Choosing moments to bound the energy of a 12-site piece of the triangular lattice in the Hubbard model

The sites, with one orbital each, lie on a triangular grid:

         1
   2   3   4
 5   6       7   8
       9  10  11
        12

The 18 nearest-neighbour bonds are 2–3–4, 5–6, 7–8, 9–10–11, 1–3, 1–4, 2–5, 2–6, 3–6, 4–7, 6–9, 7–10, 7–11, 8–11, 9–12 and 10–12. The Hamiltonian is H = −t Σ hᵢⱼ + Σ εᵢnᵢ + U Σ nᵢ↑nᵢ↓, where hᵢⱼ = Σσ (c†ᵢσ cⱼσ + h.c.) hops along a bond. Here t = −1 and U = 4, so energies are in units of |t|. The site energy εᵢ is 3 on sites 5 and 8, and 0 elsewhere.

E₀ is the lowest energy of this finite lattice model with eight electrons. Which of 11 families of constraints raise a lower bound on it most?

Bounds are rounded outwards (lower ones down, upper ones up), and in the table of candidates, shares between 1.5% and 2% are rounded down. Unless stated otherwise, gaps and percentages come from the printed numbers.

The one-electron levels are −2.074, −1.642, −1.542, −1.327, −0.633, −0.464, 0.267, 1.054, 2.111, 2.392, 3.869 and 3.989, so eight free electrons close a shell below a gap of 0.694, at a total of −13.17. With the interaction, the best determinant found, which breaks spin symmetry with |n↑ − n↓| up to 0.76, gives E₀ ≤ −8.236, and a Lanczos vector of spin 0 over 245,025 determinants gives E₀ ≤ −9.172. Their difference, 0.936, serves as the correlation energy.

A ground state makes the matrix ⟨A†B⟩ positive semidefinite for A, B in any list of operators, and has ⟨A†(Σnᵢ − 8)⟩ = 0, so the least ⟨H⟩ under these conditions is a lower bound. The first list has 1, cᵢσ, nᵢ, nᵢ↑nᵢ↓, cᵢ↑cᵢ↓, the spins Sᵢ and their adjoints. Averaging over spin rotations and the symmetry (1↔12, 2↔11, 3↔10, 4↔9, 5↔8, 6↔7) leaves 258 unknown moments, and the bound is −13.143. No state has the optimal moments found. They make site 3 empty, single and double with probabilities p₀ = 0.000, p₁ = 1.000 and p₂ = 0.000, for which Cauchy–Schwarz limits √(⟨h₁₃⟩² + ⟨h₂₃⟩² + ⟨h₃₄⟩² + ⟨h₃₆⟩²) to √(8p₁)(√p₀ + √p₂) = 0.00, yet they have √(1.078² + 1.331² + 0.564² + 0.653²) = 1.92.

At site 2 the equations of motion are
  [c₂↑, H] = c₃↑ + c₅↑ + c₆↑ + 4n₂↓c₂↑,
  [n₂↓c₂↑, H] = 4n₂↓c₂↑ + (n₂↓c₃↑ − S⁻₂c₃↓ + c†₃↓c₂↑c₂↓) + (n₂↓c₅↑ − S⁻₂c₅↓ + c†₅↓c₂↑c₂↓) + (n₂↓c₆↑ − S⁻₂c₆↓ + c†₆↓c₂↑c₂↓).
They suggest some of these 11 candidates, each taken together with adjoints, spin-rotated images and i ↔ j:
- Hubbard operators: nᵢ↓cᵢ↑ on the 12 sites
- spin-flip hops: c†ᵢ↑cⱼ↓ on the 18 bonds
- singlet pairs: cᵢ↑cⱼ↓ − cᵢ↓cⱼ↑ on the 18 bonds
- spin-dressed electrons: Sᶻᵢcⱼ↑ + S⁻ᵢcⱼ↓ on the 18 bonds
- charge-dressed electrons: nᵢcⱼ↑ on the 18 bonds
- spin-3/2 operators: S⁺ᵢcⱼ↓ on the 18 bonds
- assisted hops: Σσ (nᵢ,−σ − ½)c†ᵢσ cⱼσ on the 18 bonds
- distant spin dressings: Sᶻᵢcₖ↑ + S⁻ᵢcₖ↓ on the 20 pairs i, k two bonds apart
- distant pairs: cᵢσ cₖσ′ on the 20 pairs i, k two bonds apart
- two-site density matrices: ρ ⪰ 0 on the 18 bonds
- three-site density matrices: ρ ⪰ 0 on the 28 connected triples

Each round tries every candidate left. The table gives the share of the remaining gap that it closes, and the best is kept. A row ends when its family is kept, and too large means over 3500 moments. Nothing tried in round 5 reaches 2%, so we stop there. Figures for sets whose bounds aren't printed use unrounded values.

candidate | round 1 | round 2 | round 3 | round 4 | round 5
Hubbard operators | 69% | 31%
spin-flip hops | 2% | 17% | 4% | 1.7% | 1%
singlet pairs | 21% | 22% | 15% | 0.3% | 1%
spin-dressed electrons | 0% | 30% | 52%
charge-dressed electrons | 18% | 14% | 18% | 14% | too large
spin-3/2 operators | 0% | 12% | 5% | 1% | 0.2%
assisted hops | 38% | 25% | 22% | 3% | too large
distant spin dressings | 0% | 7% | 18% | 22%
distant pairs | 1% | 0% | <0.1% | 0% | 0%
two-site density matrices | 36% | 0% | 0% | 0% | 0%
three-site density matrices | 75%

round | added | moments | largest block | seconds for the kept set | E₀ ≥ | gap/correlation energy
1 | three-site density matrices | 1267 | 12 | 1.8 | −10.159 | 105%
2 | Hubbard operators | 1312 | 12 | 1.5 | −9.852 | 73%
3 | spin-dressed electrons | 1783 | 30 | 4.2 | −9.500 | 35%
4 | distant spin dressings | 3041 | 50 | 15 | −9.428 | 27%

The spin-dressed electrons work together with the three-site density matrices: they raise the bound by under 0.001 in round 1, but by 0.292 in round 2. Once the three-site density matrices are in, the gain from Hubbard operators falls from 2.742 to 0.307. Leaving one family out of the final set multiplies its gap by 1.15 (three-site density matrices), 2.4 (Hubbard operators), 2.2 (spin-dressed electrons) and 1.28 (distant spin dressings).

Here are some uncertified moments of the optima found, beside the symmetry-averaged trial state's.

moment | round 1 | round 2 | round 4 | trial state
⟨n₁⟩ | 0.717 | 0.738 | 0.732 | 0.703
⟨n₂⟩ | 0.759 | 0.809 | 0.801 | 0.799
⟨n₃⟩ | 0.782 | 0.805 | 0.826 | 0.838
⟨n₄⟩ | 0.799 | 0.766 | 0.765 | 0.772
⟨n₅⟩ | 0.100 | 0.088 | 0.084 | 0.088
⟨n₁↑n₁↓⟩ | 0.008 | 0.017 | 0.020 | 0.023
⟨n₂↑n₂↓⟩ | 0.012 | 0.024 | 0.027 | 0.035
⟨n₃↑n₃↓⟩ | 0.063 | 0.067 | 0.083 | 0.098
⟨n₄↑n₄↓⟩ | 0.053 | 0.049 | 0.048 | 0.052
⟨n₅↑n₅↓⟩ | 0.0005 | 0.001 | 0.0003 | 0.0004
⟨h₁₃⟩ | −0.695 | −0.801 | −0.847 | −0.881
⟨h₁₄⟩ | −0.639 | −0.667 | −0.660 | −0.622
⟨h₂₃⟩ | −0.799 | −0.896 | −0.961 | −1.030
⟨h₂₅⟩ | −0.296 | −0.325 | −0.325 | −0.337
⟨h₂₆⟩ | −0.463 | −0.496 | −0.435 | −0.395
⟨S₁·S₃⟩ | 0.002 | −0.050 | −0.107 | −0.102
⟨S₁·S₄⟩ | 0.003 | 0.006 | −0.016 | 0.013
⟨S₂·S₃⟩ | −0.082 | −0.176 | −0.219 | −0.243
⟨S₂·S₅⟩ | −0.004 | −0.003 | 0.001 | 0.003

The mean occupations per one-electron orbital, each rounded on its own, are:

level | round 1 | round 2 | round 4 | trial state
−2.074 | 1.991 | 1.869 | 1.838 | 1.832
−1.642 | 1.953 | 1.717 | 1.703 | 1.713
−1.542 | 1.917 | 1.654 | 1.664 | 1.724
−1.327 | 0.740 | 1.542 | 1.529 | 1.587
−0.633 | 0.788 | 0.552 | 0.526 | 0.406
−0.464 | 0.454 | 0.387 | 0.358 | 0.315
0.267 | 0.042 | 0.111 | 0.160 | 0.171
1.054 | 0.033 | 0.074 | 0.098 | 0.112
2.111 | 0.047 | 0.035 | 0.053 | 0.061
2.392 | 0.029 | 0.048 | 0.051 | 0.055
3.869 | 0.004 | 0.005 | 0.008 | 0.010
3.989 | 0.002 | 0.005 | 0.011 | 0.014

With the multipliers checked in interval arithmetic, the families kept give −9.428 ≤ E₀ ≤ −9.172. For other values of U, here is the bracket with the first list and Hubbard operators, and the share of it that one more family closes.

U | −8 | −2 | 1 | 2 | 8 | 16
E₀ ≤ | −35.969 | −17.210 | −11.716 | −10.607 | −7.909 | −7.135
E₀ ≥ | −37.245 | −17.699 | −11.887 | −11.142 | −9.906 | −9.610
spin-flip hops | 0% | 0% | 0% | 0% | 0% | 0%
singlet pairs | 0% | 0% | 0% | 0% | 0% | 0%
spin-dressed electrons | 19% | 35% | 66% | 66% | 70% | 73%
charge-dressed electrons | 55% | 48% | 36% | 31% | 39% | 46%
spin-3/2 operators | 0% | 0% | 0% | 0% | 0% | 0%
assisted hops | 7% | 0.1% | 0.1% | 4% | 38% | 53%
distant spin dressings | 2% | 6% | 24% | 19% | 13% | 10%
distant pairs | 0% | 0% | 0% | 0% | 0% | 0%
two-site density matrices | 5% | 1% | 0.3% | 6% | 32% | 37%
three-site density matrices | 36% | 27% | 29% | 36% | 56% | 64%